Frustrating spins 2 on a 5-site fragment of the triangular lattice

All 5 sites have spin s = 2. H = Σ J Sᵢ·Sⱼ over 5 bonds:
J = 1 on 1–3, 1–4, 2–3, 4–5
J = x on 3–4
As x rises from 0, bound the first point x* at which the ground state's total spin changes.

Bounds are rounded outwards (lower ones down, upper ones up), and the intercepts and slopes of the states' lines are rounded up.

Write H = A + xB. For x ≤ 0, Lieb–Mattis applies to the sublattices {1,2,5} and {3,4}, of spins 3×2 = 6 and 2×2 = 4, so S = 2. Let E be the lowest energy with S = 2, and F that of the other 10 sectors. Certified diagonalization (<0.1 s) gives, at x = 0:
S | multiplets | energy ≥ | slope ⟨B⟩ ≤
0 | 16 | −17.173 | 2.350
1 | 45 | −18.428 | 2.799
2 | 65 | −19.604 | 3.365
3 | 70 | −17.595 | 3.527
4 | 64 | −14.952 | 3.647
5 | 51 | −11.662 | 3.755
The 5 sectors left out have energy ≥ −7.700.

Split B into solvable pieces:
  S₃·S₄ ≥ −2×(2 + 1) = −6
So B ≥ −6. By Weyl, F ≥ −18.428 − 6x while E's state at x = 0 gives E ≤ −19.603 + 3.365x, so x* ≥ 1.175/9.365 ≥ 0.125.

E and F are concave, so they lie above their chords and below their states' lines ⟨A⟩ + x⟨B⟩. The spin holds while one of E's lines is under F's chords, and has changed once one of F's lines is under E's chords.
x = 2: E ≥ −21.056 with line −12.455 − 4.3x, and F ≥ −20.798 (S = 1) with line −12.28 − 4.258x.
  −19.603 + 3.365x minus F's chord is −1.175 at 0 and 7.925 at 2, so x* ≥ 2×1.175/9.1 ≥ 0.25.
x = 1: E ≥ −17.803 with line −16.545 − 1.256x, and F ≥ −17.49 (S = 1) with line −15.783 − 1.706x.
  −19.603 + 3.365x minus F's chord is −1.175 at 0 and 1.252 at 1, so x* ≥ 1×1.175/2.427 ≥ 0.48.
x = 0.5: E ≥ −18.132 with line −19.263 + 2.264x, and F ≥ −17.363 (S = 1) with line −17.957 + 1.19x.
  [0, 0.5] is safe: at worst, at 0.5, −18.131 < −17.363.
  [0.5, 1] is safe: at worst, where two of E's lines meet at 2.718/3.52, −17.514 < −17.433.
  −16.545 − 1.256x minus F's chord is −0.311 at 1 and 1.741 at 2, so x* ≥ 1 + 1×0.311/2.052 ≥ 1.15.
x = 1.5: E ≥ −19.086 with line −13.877 − 3.472x, and F ≥ −18.844 (S = 1) with line −13.645 − 3.465x.
  [1, 1.5] is safe: at worst, where two of E's lines meet at 2.668/2.216, −18.057 < −18.043.
  [1.5, 2] is safe: at worst, where two of E's lines meet at 1.422/0.828, −19.839 < −19.694.

So S = 2 for every x up to 2, and x* is larger, if it exists. Classical spins start to cant near 0.500. Further diagonalization finds a ground state with S = 2 at x = 3, 5 and 10.